The two lowest ¹S levels of He, with all forces screened at κ = 0.15

Two electrons move in continuous space around a fixed nucleus of charge 2. In atomic units,
H = p₁²/2 + p₂²/2 − 2exp(−0.15r₁)/r₁ − 2exp(−0.15r₂)/r₂ + exp(−0.15r₁₂)/r₁₂.
The ¹S sector has L = 0, even parity and symmetry in the positions of 1 and 2. Its continuum starts at E∞, the screened 1s energy of He⁺. Enclose its lowest levels E₁ ≤ E₂, relative to the binding energies Bₖ = E∞ − Eₖ, taking the bound on E₃ from a homotopy.

Bounds and the final ranges are rounded outwards (lower ends down, upper ends up), but Ritz values along the path to the nearest. Gaps, shortfalls and margins come from the printed numbers, unless stated otherwise.

The start. Dropping exp(−0.15r₁₂)/r₁₂ leaves H(0), two electrons in −2exp(−0.15r)/r. Counting nodes in interval arithmetic gives −1.716107607 ≤ E∞ ≤ −1.716107606. Every other orbital lies above −0.26, and twice that exceeds E∞, so below E∞ one electron stays in 1s. Screening raises a level by between 0 and 0.3:
orbital | Coulomb | screened ≥ | Coulomb + 0.3
1s | −2.00000 | −1.71611 | −1.70000
2s | −0.50000 | −0.25837 | −0.20000
3s | −0.22222 | −0.03715 | 0.07778
There is no 4s level below −0.001.
Adding E∞, the lowest ¹S levels of H(0) are at least −3.43222 (1s²), −1.97448 (1s2s), −1.75326 (1s3s) and −1.71711 (all the rest).

The homotopy. H(t) = H(0) + t exp(−0.15r₁₂)/r₁₂ increases with t, so a lower bound on a level holds for all later t. Each step picks a t at which level j is still under the known bound ρ on level j + 1, and bounds level j by Temple's inequality, Eⱼ ≥ ⟨H⟩ − σ²/(ρ − ⟨H⟩), for a function of 81 terms with variance σ². It starts from H(0)'s level 4, and rounds each bound down:
t | known | ⟨H(t)⟩ | σ² | new
0.735 | E₄ ≥ −1.71711 | −1.718643 | 3.395e-6 | E₃ ≥ −1.72086
So the index falls from 4 to 3.

The lowest Ritz values along the path, in the homotopy's space of 81 terms, with – for those above E∞:
t | E₁ | E₂ | E₃
0 | −3.43222 | −1.97447 | −1.75325
0.25 | −3.16546 | −1.90095 | −1.73645
0.5 | −2.91781 | −1.84084 | −1.72496
0.75 | −2.68890 | −1.79349 | −1.71839
1 | −2.47840 | −1.75810 | –

Temple and Lehmann. Take the bound on E₃ as ρ = −1.72086. No level lies between E₂ and ρ, so (H − E₂)(H + 1.72086) ≥ 0. Any ψ with ⟨H⟩ < −1.72086 and variance σ² then gives E₂ ≥ ⟨H⟩ − σ²/(−1.72086 − ⟨H⟩). Temple's bound uses the second Rayleigh–Ritz function, and Lehmann's the function that maximizes the right-hand side, among
ψ = P(Ω) exp(−2r₁ − 0.85r₂) + P(Ω − 2) exp(−3r₁ − 3r₂) + (1 ↔ 2),
where each P(n) is any polynomial of degree n in r₁, r₂, r₁₂ (absent for n < 0). The table gives the Ritz upper bound, that function's variance, the two lower bounds, and the gap from Lehmann to Ritz.
Ω | terms | Ritz | σ² | Temple | Lehmann | gap/B₂ | seconds
1 | 4 | −1.679 | 0.205 | – | – | – | 0.03
2 | 11 | −1.7473 | 0.0245 | −2.68 | −2.05 | 7.2 | 0.08
3 | 23 | −1.7558 | 0.0100 | −2.05 | −1.789 | 0.79 | 0.2
4 | 42 | −1.7577 | 0.00184 | −1.808 | −1.7611 | 0.081 | 0.4
5 | 69 | −1.75802 | 5.40e-4 | −1.773 | −1.75856 | 0.013 | 0.9
6 | 106 | −1.758092 | 1.07e-4 | −1.7610 | −1.758178 | 0.0020 | 2
7 | 154 | −1.758103 | 2.34e-5 | −1.75874 | −1.758126 | 5.5e-4 | 5
Up to Ω = 1 the Ritz value exceeds −1.72086, so no lower bound is given. At Ω = 2, by the unrounded values, Lehmann gives up about 4.0e-4 in ⟨H⟩ to cut σ² from 0.0245 to 0.00789. Interval arithmetic certifies −1.758126 ≤ E₂ ≤ −1.758103, and the upper bound gives the scale B₂ ≈ 0.04200.

A certificate of 9 terms:
ψ = (r₂ − 0.92r₂² + 0.17r₂³ − 0.033r₂⁴) exp(−2r₁ − 0.85r₂) + (1.4 + 1.7r₂ + 0.45r₁₂ + 2.9r₂r₁₂ − 0.48r₁₂²) exp(−3r₁ − 3r₂) + (1 ↔ 2)
has ⟨H⟩ ≈ −1.7554 and σ² ≈ 0.00214. Subtracting 0.00214/0.03454 gives E₂ ≥ −1.818, which is 1.4 B₂ short of the upper bound. Refitting without each term in turn, with unrounded coefficients, multiplies the shortfall by 3.6, 2.8, 1.4, 2.2, 4.3, 1.9, 1.4, 2.2, 1.3.

What mattered for E₂. With the space at Ω = 6 restricted in one way at a time, the unrounded bounds lie this far from the unrounded Ritz value at Ω = 7, in units of B₂:
restriction | terms | Ritz above | Lehmann below
full space | 106 | 2.6e-4 | 0.0018
without exp(−3r₁ − 3r₂) | 84 | 7.2e-4 | 0.059
no r₁₂ in P | 37 | 0.030 | 2.4
even powers of r₁₂ in P | 64 | 0.0026 | 1.7
P linear in r₁₂ | 64 | 6.5e-4 | 0.26
P quadratic in r₁₂ | 83 | 2.7e-4 | 0.015

Level 1. The lower bound on E₂, rounded down, now serves as ρ = −1.759, with
ψ = P(Ω) exp(−2r₁ − 2r₂) + P(Ω − 2) exp(−4.4r₁ − 4.4r₂) + (1 ↔ 2).
Ω | terms | Ritz | σ² | Temple | Lehmann | gap/B₁ | seconds
0 | 1 | −2.32 | 1.11 | −4.3 | −4.3 | 2.6 | 0.03
1 | 3 | −2.46 | 0.160 | −2.69 | −2.57 | 0.14 | 0.05
2 | 8 | −2.4776 | 0.0187 | −2.504 | −2.4863 | 0.011 | 0.2
3 | 16 | −2.47829 | 0.00275 | −2.4822 | −2.4801 | 0.0024 | 0.3
5 | 47 | −2.478405 | 7.23e-5 | −2.47851 | −2.478455 | 6.6e-5 | 0.9
7 | 104 | −2.47840668 | 2.26e-6 | −2.4784099 | −2.4784084 | 2.3e-6 | 3
At Ω = 2, by the unrounded values, Lehmann gives up about 0.0011 in ⟨H⟩ to cut σ² from 0.0187 to 0.00694. So −2.4784084 ≤ E₁ ≤ −2.47840668, and the upper bound gives the scale B₁ ≈ 0.7623.

A certificate of 8 terms:
ψ = (1 + 0.65r₂² − 0.34r₁r₂ + 0.61r₂r₁₂ − 0.1r₁₂²) exp(−2r₁ − 2r₂) + (0.38r₁₂ + 1.9r₂r₁₂ + 3.2r₁r₂r₁₂) exp(−4.4r₁ − 4.4r₂) + (1 ↔ 2)
has ⟨H⟩ ≈ −2.4738 and σ² ≈ 0.0144. Subtracting 0.0144/0.7148 gives E₁ ≥ −2.494, which is 0.020 B₁ short of the upper bound. Refitted without each term in turn, the shortfall grows by factors of 65, 7.8, 5.7, 8.3, 2.0, 1.6, 1.8, 2.5.

Where the slack in E₁ is. By quadrature, each range of the larger distance holds these shares of the Ritz function's probability and variance:
max(r₁, r₂) | probability at Ω = 5 | σ² at Ω = 2 | σ² at Ω = 5
below 0.2 | 0.1% | 14.5% | 8.4%
0.2 to 0.6 | 9.0% | 36.5% | 22.7%
0.6 to 1 | 28.4% | 9.9% | 36.5%
1 to 4 | 62.4% | 38.8% | 32.1%
above 4 | 0.1% | 0.3% | 0.3%

What the starting level buys:
start at t = 0 | steps in t | E₃ ≥ | margin over E₂'s upper bound, in B₂
E₃ ≥ −1.75326 | none | −1.75326 | 0.12
E₄ ≥ −1.71711 | 0.735 | −1.72086 | 0.89

What follows. One unit of energy is about 27.211 eV, and the approximate values come from the lower ends. The last 2 columns show how far each lower bound falls short of the best upper one, divided by that level's scale.
k | Bₖ | ≈ Bₖ in eV | H(0) | Lehmann
1 | 0.76229907 to 0.76230080 | 20.7 | 1.3 | 2.3e-6
2 | 0.041995 to 0.042019 | 1.14 | 5.2 | 5.5e-4
Any third ¹S level is bound by at most 0.0048.